Temple and Lehmann bounds for the Lorentzian-screened Coulomb potential in two dimensions, |m| = 1

In the continuum in two dimensions, H = −½∇² + V(r) in atomic units, with V(r) = −1/(r(1 + 0.02r²)). Bound the lowest level E with |m| = 1, using N-term polynomials in r times r^(3/2) e^(−0.7r) or in r² times r^(3/2) e^(−0.125r²) as reduced radial functions. Errors are relative to the binding energy.

Bounds are rounded outwards (lower ones down, upper ones up), and Temple's parameter ρ is rounded down. Errors and the gap come from the printed numbers; errors marked "under" are worst cases, rounded up.

Temple's bound, E ≥ ⟨H⟩ − σ²/(ρ − ⟨H⟩) with σ² = ⟨H²⟩ − ⟨H⟩², follows from (H − E)(H − ρ) ≥ 0. It needs a ρ above ⟨H⟩ and no higher than the rest of this sector's spectrum. Interval arithmetic shows V + 0.375/r² ≥ 0.12983 + 0.0045375/sinh²(0.11r) − 0.13145 coth(0.11r). That Eckart potential, a constant plus ½[s(s − 1)α²/sinh²(αr) − bα coth(αr)] with α = 0.11, s = 1.5 and b = 2.39, adds ½[−b²/(2n + 2s)² − α²(n + s)²] to that constant for n nodes. It therefore has its second level at 0.12983 + ½[−(2.39/5)² − 0.275²] ≈ −0.0222, so take ρ = −0.023. For reference, node counting gives −0.176432615 < E < −0.176432614. The tables give the N-term Ritz upper bound, that state's variance and Temple bound, and Lehmann's lower bound. Brackets give errors from the middle of the node count's interval.

For u = r^(3/2) e^(−0.7r), Hu/u = 1.05/r − 0.245 − 1/(r(1 + 0.02r²)). ⟨1/r⟩ = 7/15 ≈ 0.46666667 and ⟨1/(r(1 + 0.02r²))⟩ ≈ 0.42135079, so ⟨H⟩ ≈ −0.17635079. The square is 1.1025/r² − 0.5145/r + 0.060025 − 2.1/(r²(1 + 0.02r²)) + 0.49/(r(1 + 0.02r²)) + 1/(r²(1 + 0.02r²)²), so ⟨H²⟩ ≈ 0.3601500000 − 0.2401000000 + 0.0600250000 − 0.6502940953 + 0.2064618877 + 0.2949455538 ≈ 0.0311883462 and σ² ≈ 0.000088745. Temple subtracts 0.000088745/0.15335 ≈ 0.0005787.
With u normalized and ru added, the matrices of 1, H and H² are S ≈ [[1, 2.85714], [2.85714, 10.2041]], H ≈ [[−0.176351, −0.500141], [−0.500141, −1.26579]] and G ≈ [[0.0311883, 0.0857055], [0.0857055, 0.379714]]. From the unrounded entries, Ritz's equation is λ² + 0.10159926λ − 0.013189268 ≈ 0. Lehmann's bound, the best Temple bound in the span, is the root below ρ of det(G − ρH − λ(H − ρS)), here λ² − 0.56427188λ − 0.13090910 ≈ 0.
N | Ritz | its σ² | its Temple bound | Lehmann
1 | −0.176350 (0.047%) | 0.0000887 | −0.17693 (0.28%) | −0.17693 (0.28%)
2 | −0.176377 (0.032%) | 0.000133 | −0.17725 (0.46%) | −0.17668 (0.14%)
3 | −0.176414 (0.011%) | 0.0000385 | −0.17667 (0.13%) | −0.176473 (0.023%)
4 | −0.1764314 (0.00069%) | 1.85×10⁻⁶ | −0.176444 (0.0065%) | −0.1764340 (0.00079%)
6 | −0.176432594 (0.000012%) | 1.54×10⁻⁷ | −0.17643360 (0.00056%) | −0.17643283 (0.00012%)
8 | −0.17643261298 (under 2×10⁻⁶%) | 5.682×10⁻⁹ | −0.176432651 (0.000021%) | −0.1764326184 (2.2×10⁻⁶%)
At N = 8 (1.2 s), the Ritz state's innermost 1% of probability carries 72% of σ², and its outermost 1% carries 5%. The node count's ρ = −0.018 would take Lehmann's bound to −0.1764326178 (1.9×10⁻⁶%).

For u = r^(3/2) e^(−0.125r²), Hu/u = 0.5 − 0.03125r² − 1/(r(1 + 0.02r²)). ⟨r²⟩ = 8 and ⟨1/(r(1 + 0.02r²))⟩ ≈ 0.398353, so ⟨H⟩ ≈ −0.148353. The square is 0.25 − 0.03125r² + 0.0009765625r⁴ − 1/(r(1 + 0.02r²)) + 0.0625r/(1 + 0.02r²) + 1/(r²(1 + 0.02r²)²), so ⟨H²⟩ ≈ 0.250000 − 0.250000 + 0.093750 − 0.398353 + 0.139876 + 0.217372 ≈ 0.052645 and σ² ≈ 0.030636. Temple subtracts 0.030636/0.12535 ≈ 0.2444.
Adding r²u gives S ≈ [[1, 8], [8, 96]], H ≈ [[−0.148353, −1.23801], [−1.23801, −5.03339]] and G ≈ [[0.0526447, 0.312889], [0.312889, 4.57074]]. From the unrounded entries, Ritz's equation is λ² − 0.0166535λ − 0.0245611 ≈ 0. Lehmann's is λ² − 0.129488λ − 0.182932 ≈ 0.
N | Ritz | its σ² | its Temple bound | Lehmann
1 | −0.148 (16%) | 0.0306 | −0.393 (123%) | −0.393 (123%)
2 | −0.148 (16%) | 0.0295 | −0.384 (118%) | −0.368 (109%)
3 | −0.1673 (5.2%) | 0.0221 | −0.321 (82%) | −0.276 (56%)
4 | −0.1676 (5.0%) | 0.0223 | −0.322 (83%) | −0.273 (55%)
6 | −0.1720 (2.5%) | 0.01893 | −0.300 (70%) | −0.245 (39%)
8 | −0.1737 (1.5%) | 0.0166 | −0.284 (61%) | −0.230 (30%)
At N = 8 (1.4 s), the Ritz state's innermost 1% of probability carries 76% of σ², and its outermost 1% carries 1%.

With ρ = −0.023, the tables give at best −0.1764326184 ≤ E ≤ −0.17643261298, a gap of 3.1×10⁻⁶%.